Sharing the kinetic energy among the terms of the potential −1/√r + 0.25√r + r in four dimensions

In the continuum in four dimensions, H = −∇² + V(r) (ħ = 1, mass ½), with V(r) = −1/√r + 0.25√r + r. Bound the lowest level E for ℓ = 0, ℓ = 2 and ℓ = 4 by splitting H into three one-term problems. Errors, in brackets, are relative to the kinetic energy.

Bounds are rounded outwards (lower ones down, upper ones up), and the scaled levels ε are rounded down. Errors come from the printed numbers.

Give each term a share x of T = −∇². The lowest level of a sum is at least the sum of the lowest levels, which by scaling are ε/x^(1/3) for −1/√r, 0.25^(4/5) x^(1/5) ε for 0.25√r and x^(1/3) ε for r. Each ε is the level for coefficients of unit size. It depends on λ, where the centrifugal term is (λ² − ¼)/r². Validated node counts bound ε from below. The best shares make ⟨T⟩ equal in the pieces' own ground states. Next, λ²/r² can have its own shares y, so that a piece's kinetic part is proportional to x(−d²/dr² − 1/(4r²)) + yλ²/r², and its own λ is λ√(y/x). The best y make the pieces agree on ⟨1/r²⟩ too. Moments are uncertified, as is a piece's slack, which is its energy in the true state minus its lowest level. Errors are measured from the middle of the true level's interval.

For ℓ = 0, λ = 1, and the true level has 2.413016 < E < 2.413017, ⟨T⟩ ≈ 1.16 and ⟨1/r²⟩ ≈ 0.632. With ε = −0.34284, 2.08626 and 2.87209, equal shares give −0.494 + 0.552 + 1.991, or E ≥ 2.04 (32%), and ⟨T⟩ ≈ 0.494, 0.331 and 1.99. Shares 0.176, 0.0699 and 0.7541 give −0.61177 + 0.40422 + 2.61421, or E ≥ 2.4066 (0.55%), with ⟨T⟩ ≈ 1.16, 1.16 and 1.16, and ⟨1/r²⟩ ≈ 0.714, 0.640 and 0.614. With both kinds of share:
term | x | y | own λ | ε | level | ⟨1/r²⟩ | share of slack
−1/√r | 0.12 | 0.22 | 1.3540 | −0.300567 | −0.60937 | 0.633 | 82%
0.25√r | 0.068 | 0.0714 | 1.0247 | 2.09762 | 0.40419 | 0.633 | 2%
r | 0.812 | 0.7086 | 0.93416 | 2.80468 | 2.61659 | 0.633 | 16%
This sums to E ≥ 2.4114 (0.14%), so y removes 75% of the error. The radial function exp(−½(r/b)²) has ⟨H⟩ ≈ 2/b² − 0.919063/√b + 0.283251√b + 1.32934b. At b = 1.32 that is 1.14784 − 0.79994 + 0.32543 + 1.75473, so E ≤ 2.429 (1.4%). The radial function exp(−½(r/b)^1.7) has ⟨H⟩ ≈ 1.4194323/b² − 0.85151553/√b + 0.3073604√b + 1.57278b. At b = 1.11 that is 1.1520431 − 0.8082228 + 0.3238243 + 1.7457858, so E ≤ 2.41344 (0.037%).

For ℓ = 2, λ = 3, and the true level has 4.496133 < E < 4.496134, ⟨T⟩ ≈ 1.73 and ⟨1/r²⟩ ≈ 0.150. With ε = −0.200595, 2.81186 and 4.65816, equal shares give −0.289 + 0.745 + 3.230, or E ≥ 3.68 (47%), and ⟨T⟩ ≈ 0.289, 0.447 and 3.23. Shares 0.0872, 0.0614 and 0.8514 give −0.45236 + 0.53086 + 4.41495, or E ≥ 4.4934 (0.16%), with ⟨T⟩ ≈ 1.73, 1.73 and 1.73, and ⟨1/r²⟩ ≈ 0.159, 0.152 and 0.149. With both kinds of share:
term | x | y | own λ | ε | level | ⟨1/r²⟩
−1/√r | 0.051 | 0.097 | 4.1373 | −0.167167 | −0.450776 | 0.150
0.25√r | 0.056 | 0.063 | 3.1820 | 2.86499 | 0.531022 | 0.150
r | 0.893 | 0.84 | 2.9096 | 4.58541 | 4.415657 | 0.150
This sums to E ≥ 4.49590 (0.013%), so y removes 91% of the error. The radial function r² exp(−½(r/b)^1.7) has ⟨H⟩ ≈ 2.548188/b² − 0.661861/√b + 0.385542√b + 2.424287b. At b = 1.21 that is 1.740447 − 0.601692 + 0.424096 + 2.933387, so E ≤ 4.49624 (0.0062%).

For ℓ = 4, λ = 5, and the true level has 6.1380071 < E < 6.1380072, ⟨T⟩ ≈ 2.22 and ⟨1/r²⟩ ≈ 0.0759. With ε = −0.149577, 3.33036 and 6.14867, equal shares give −0.216 + 0.882 + 4.263, or E ≥ 4.92 (55%), and ⟨T⟩ ≈ 0.216, 0.529 and 4.26. Shares 0.058, 0.0555 and 0.8865 give −0.38642 + 0.61617 + 5.90664, or E ≥ 6.1363 (0.077%), with ⟨T⟩ ≈ 2.22, 2.22 and 2.22, and ⟨1/r²⟩ ≈ 0.0791, 0.0766 and 0.0757. With both kinds of share:
term | x | y | own λ | ε | level | ⟨1/r²⟩
−1/√r | 0.032 | 0.0622 | 6.9709 | −0.122394 | −0.3855169 | 0.0759
0.25√r | 0.049 | 0.0566 | 5.3738 | 3.41467 | 0.6162259 | 0.0759
r | 0.919 | 0.8812 | 4.8961 | 6.0759 | 5.9072106 | 0.0759
This sums to E ≥ 6.137919 (0.0040%), so y removes 95% of the error. The radial function r⁴ exp(−½(r/b)^1.7) has ⟨H⟩ ≈ 3.57596677/b² − 0.5788098/√b + 0.437646√b + 3.103416888b. At b = 1.27 that is 2.2171038 − 0.5136106 + 0.4932020 + 3.9413394, so E ≤ 6.138035 (0.0013%).